Bottom of the lowest band, from local energies, in a rectangular lattice with plane group p2gg

A particle in the infinite continuum has H = −∇² + V, where

V = −2 C₁ + 0.8 C₂
C₁ = cos x cos y
C₂ = sin x sin 2y

The coordinates are the phases bᵢ·r of the cell's reciprocal basis, so ∇² = ∂x² + 2∂y², with energies in units of ħ²b₁²/2m. Reciprocal vectors G = (h, j) have integer entries, and |G|² = h² + 2j². Bound the least energy E₀, which is measured from V's mean.

Bounds are rounded outwards (lower ones down, upper ones up). Percentages come from the printed numbers.

Term by term V ≥ −(2×1 + 0.8×1) = −2.8, and subdividing the cell proves V ≥ v = −2.01. To improve on E₀ ≥ −2.01, write H = (∇ + ∇S)†·(∇ + ∇S) + ε, with S real and periodic. Here ε = V + ∇²S − |∇S|² is the local energy of exp(−S). The first term is nonnegative and annihilates exp(−S), so min ε ≤ E₀ ≤ max ε (Barta).

Build S from C₁ and C₂. Each symmetrized wave C below has −∇²C = tC, so its coefficient in ∇Cᵢ·∇Cⱼ is that in CᵢCⱼ times (tᵢ + tⱼ − t)/2.

wave | t | size at most
C₁ | 3 | 1
C₂ | 9 | 1
C₃ = cos 2x | 4 | 1
C₄ = sin 2x sin y | 6 | 1
C₅ = cos 2y | 8 | 1
C₆ = cos 2x cos 2y | 12 | 1
C₇ = sin 2x sin 3y | 22 | 1
C₈ = cos 4y | 32 | 1
C₉ = cos 2x cos 4y | 36 | 1

C₁² = 1/4 + (1/4) C₃ + (1/4) C₅ + (1/4) C₆, so |∇C₁|² = 3/4 + (1/4) C₃ − (1/4) C₅ − (3/4) C₆
C₁C₂ = (1/4) C₄ + (1/4) C₇, so ∇C₁·∇C₂ = (3/4) C₄ − (5/4) C₇
C₂² = 1/4 − (1/4) C₃ − (1/4) C₈ + (1/4) C₉, so |∇C₂|² = 9/4 − (7/4) C₃ + (7/4) C₈ − (9/4) C₉

For S = s₁C₁ + s₂C₂, ε has mean −0.75 s₁² − 2.25 s₂², and its terms include C₁ times −2 − 3 s₁ and C₂ times 0.8 − 9 s₂.

The coefficients −2/3 and 4/45 would make ∇²S cancel V. Tuned for a term-by-term estimate, S = −0.66 C₁ + 0.089 C₂ gives
ε = −0.34452225 − 0.02 C₁ − 0.001 C₂ − 0.09503825 C₃ + 0.08811 C₄ + 0.1089 C₅ + 0.3267 C₆ − 0.14685 C₇ − 0.01386175 C₈ + 0.01782225 C₉.
The waves add up to at most 0.8183 in size, so E₀ ≥ −1.163.

Tuned for the true minimum, S = −0.49 C₁ + 0.094 C₂ gives
ε = −0.199956 − 0.53 C₁ − 0.046 C₂ − 0.044562 C₃ + 0.06909 C₄ + 0.060025 C₅ + 0.180075 C₆ − 0.11515 C₇ − 0.015463 C₈ + 0.019881 C₉.
Subdivision proves −0.636 ≤ ε ≤ 0.54 everywhere.

Since min ε is concave in S, it can be maximized numerically, and then proved by subdivision. The listed waves join S in order of their terms' sizes in the last ε above. The shortfall is measured from the upper end of −0.336008 ≤ E₀ ≤ −0.336007, which Ritz's method and a Schur complement give in 441 fully symmetric functions (the ground state is positive, so it has that symmetry).

waves in S | rounded coefficients of C₁, C₂ | E₀ ≥ | relative shortfall | time
C₁ and C₂ | −0.49, 0.094 | −0.636 | 89% | 28 ms
+ C₆, C₇ | −0.61, 0.082 | −0.478 | 42% | 31 ms
+ C₃, C₄, C₅ | −0.61, 0.082 | −0.391 | 16% | 46 ms
+ C₈, C₉ | −0.61, 0.081 | −0.390 | 16% (little gain) | 58 ms
+ 9 more from the previous row's ε | −0.64, 0.086 | −0.3442 | 2.4% | 0.1 s
+ 18 more from the previous row's ε | −0.65, 0.087 | −0.33649 | 0.14% | 0.4 s

The dual of the first row minimizes the energy over densities subject only to the uncertainty relation ⟨−∇²⟩ ≥ (9/4) ⟨C₁⟩²/⟨3/4 + (1/4) C₃ − (1/4) C₅ − (3/4) C₆⟩ and those for other mixtures of C₁ and C₂. These means are uncertified:

mean of | relaxed density | ground state
C₁ | 0.49 | 0.31
C₂ | −0.046 | −0.039
−∇² | 0.38 | 0.31

Second-order perturbation theory gives −2²×(1/4)/3 − 0.8²×(1/4)/9 ≈ −0.3511, which is provably too low, by about 4.5% of |E₀|.